Testing the harmonic approximation for a quartic potential with a 1/r⁴ core in three dimensions

A particle in three dimensions has H = −∇² + V with V = 4r⁴ + 1/r⁴ (ħ²/2m = 1). E₀ is its lowest energy with angular momentum ℓ = 2. Let C be the estimate of E₀ from the harmonic approximation at the minimum of V + 6/r², the effective potential of the reduced radial equation. Prove or refute the claim E₀ ≥ C.

Bounds are rounded outwards (lower ones down, upper ones up), and in the proof C is rounded towards E₀. Gaps and percentages come from the rounded numbers as printed.

Writing ψ = r²Yf(r), with Y a spherical harmonic, makes f a radial function in 7 dimensions, with ∇²f = f″ + 6f′/r and weight r⁶.

With the centrifugal term, 4r⁴ + 6/r² + 1/r⁴ has its least value 11 at r = 1, where its second derivative in r is 104. So C = 11 + √52 = 11 + 2√13 < 18.212.

For real W(r), integrating ‖f′ + Wf‖² by parts gives H = A†A + U, with A = d/dr + W and U = V + div W − W², where div W = W′ + 6W/r (it is enough to treat f that vanish near r = 0). As A†A ≥ 0, E₀ ≥ inf U, and a number lies under U if the difference can be written with no negative term. With W = br + a, U = 4r⁴ − b²r² − 2abr + 7b − a² + 6a/r + 1/r⁴, and inf U is largest near a = −2.33 and b = 4.98. For W = 31r/6 − 5/2,
  div W = 217/6 − 15/r and W² = 961r²/36 − 155r/6 + 25/4
  U = 4r⁴ − 961r²/36 + 155r/6 + 359/12 − 15/r + 1/r⁴
  r⁴(U − 37/2) = 4r⁸ − 961r⁶/36 + 155r⁵/6 + 137r⁴/12 − 15r³ + 1 = (r − 2/3)²[(r − 4/3)²(4r⁴ + 16r³ + 511r²/36 + 79r/18 + 223/324) + 2r/9 + 9841/24057] + (7220/24057)(r − 109/114)² ≥ 0
so E₀ ≥ 37/2 = 18.5. That exceeds C, so the claim is true here.

Upper bound. The mean energy of any trial state is at least E₀. Take f = φ = r^(13/10) e^(−2r²), so that f′/φ = 13/(10r) − 4r. Averaging over the normalized φ², ⟨rⁿ⁺²⟩/⟨rⁿ⟩ = (5n + 48)/40, so ⟨1/r⁴⟩ = 200/133, ⟨1/r²⟩ = 20/19, ⟨r²⟩ = 6/5 and ⟨r⁴⟩ = 87/50. Then
  kinetic = ⟨16r² − 52/5 + 169/(100r²)⟩ = 96/5 − 52/5 + 169/95 = 201/19
  potential = ⟨4r⁴ + 1/r⁴⟩ = 174/25 + 200/133 = 28142/3325
and E₀ ≤ 201/19 + 28142/3325 = 63317/3325 < 19.043.

So 18.500 ≤ E₀ ≤ 19.043, a gap of 3.6% of the height above the bottom of the well (15.0). Numerically (uncertified) E₀ ≈ 19.0191. On the same scale the lower bound misses it by 3.5%, and the upper by 0.16%. C ≈ 18.2111 lies below the numerical E₀ by 5.4% of that scale.